Extinction rate of a population with splitting, death by isolation and triplet annihilation

Each site of an infinite chain is empty (0) or holds a particle (1). Strings of adjacent sites change as follows:
1 → 0 at rate 1
010 → 101 at rate 0.5
010 → 000 at rate 1
111 → 000 at rate 0.5
Bound the gap α above the empty state: the supremum of the rates at which the mean particle number decays exponentially from every finite start.

Bounds are rounded outwards (lower ones down, upper ones up). Percentages come from the printed bounds.

Let [w] count the occurrences of a pattern w, with * for any site, and let a prime denote the expected rate of change. Empty sites can be eliminated, as in [10] = [1] − [11]. Then
[1]′ = −1.5[1] + [11] − 2[111]
[11]′ = −2[11] + [1*1] − 2[111] − 0.5[1*11] − 0.5[11*1]
[1*1]′ = 0.5[1] − [11] − 5[1*1] + 3[111] + [1**1] + [1*11] + [11*1] − 4[1111] − 0.5[1**11] − 0.5[11**1]
[111]′ = −3.5[111] + 0.5[1*11] + 0.5[11*1] − 2[1111] − [11*11]

Lower bounds. These equations need not close. It is enough to find a combination F, at least a multiple of the particle number, with F′ ≤ −γF in every finite configuration; then α ≥ γ.
- F = [1] has F′ = −1.5[1] + [11] − 2[111]. On the configurations 1, 11, 101, 111, 1001, 1011, 1101, 1111, −F′/F is 1.50, 1.00, 1.50, 1.50, 1.50, 1.17, 1.17, 1.75. In general −F′ − F = 0.5[010] + 1.5[111] ≥ 0, so α ≥ 1.
- F = 3[1] + [11] has F′ = −4.5[1] + [11] + [1*1] − 8[111] − 0.5[1*11] − 0.5[11*1]. On the configurations 1, 11, 101, 111, 1001, 1011, 1101, 1111, −F′/F is 1.50, 1.14, 1.33, 1.68, 1.50, 1.20, 1.20, 2.00. In general −F′ − 1.14F = 0.01[1] + 0.07[010] + 5.93[111] + 0.5[0010] + 0.5[0100] + [1111] ≥ 0, so α ≥ 1.14.
- F = 6[1] + 4[11] + [1*1] − 5[111] = 6[1] + 4[011] + [101] has F′ = −8.5[1] − 3[11] − [1*1] + 0.5[111] + [1**1] − 3.5[1*11] − 3.5[11*1] + 6[1111] − 0.5[1**11] − 0.5[11**1] + 5[11*11]. On the configurations 1, 11, 101, 111, 1001, 1011, 1101, 1111, −F′/F is 1.42, 1.25, 1.38, 1.45, 1.33, 1.39, 1.39, 1.57. In general −F′ − 1.25F = 0.75[101] + 0.5[111] + 4[0111] + 0.5[00010] + 0.5[01000] + 2[01011] + 4[01111] + 0.5[10111] + 2[11010] + 0.5[11101] ≥ 0, so α ≥ 1.25.

Upper bounds. Ending the process once its particles span more than 3 sites only speeds the decay. The shapes 1, 11, 101, 111 then have the generator G = [[−2.5,0,0.5,0], [2,−2,0,0], [4,0,−5,0], [0,2,1,−3.5]]. The vector f = (4, 52, 5, 66) has −Gf = (7.5, 96, 9, 122) ≤ 1.88f, so α ≤ 1.88. Widths 2, 4, 6, 9, 12 with f optimized give 2.00, 1.451, 1.3750, 1.36889, 1.36873 (the last in 4 s).

An F with F′ ≥ −γF likewise gives α ≤ γ. Linear programs over the patterns up to each length, verified in integers, give:
length | α ≥ | α ≤ | seconds
1 | 1.00 | 2.50 | 0.2
2 | 1.14 | 1.82 | 0.2
3 | 1.26 | 1.460 | 0.2
4 | 1.325 | 1.386 | 0.2
5 | 1.358 | 1.3697 | 0.4
6 | 1.3660 | 1.36882 | 0.8
8 | 1.36852 | 1.36874 | 28

So 1.36852 ≤ α ≤ 1.36873, a width of 0.015% of the upper bound. Counts of single sites reach 73% of the upper bound.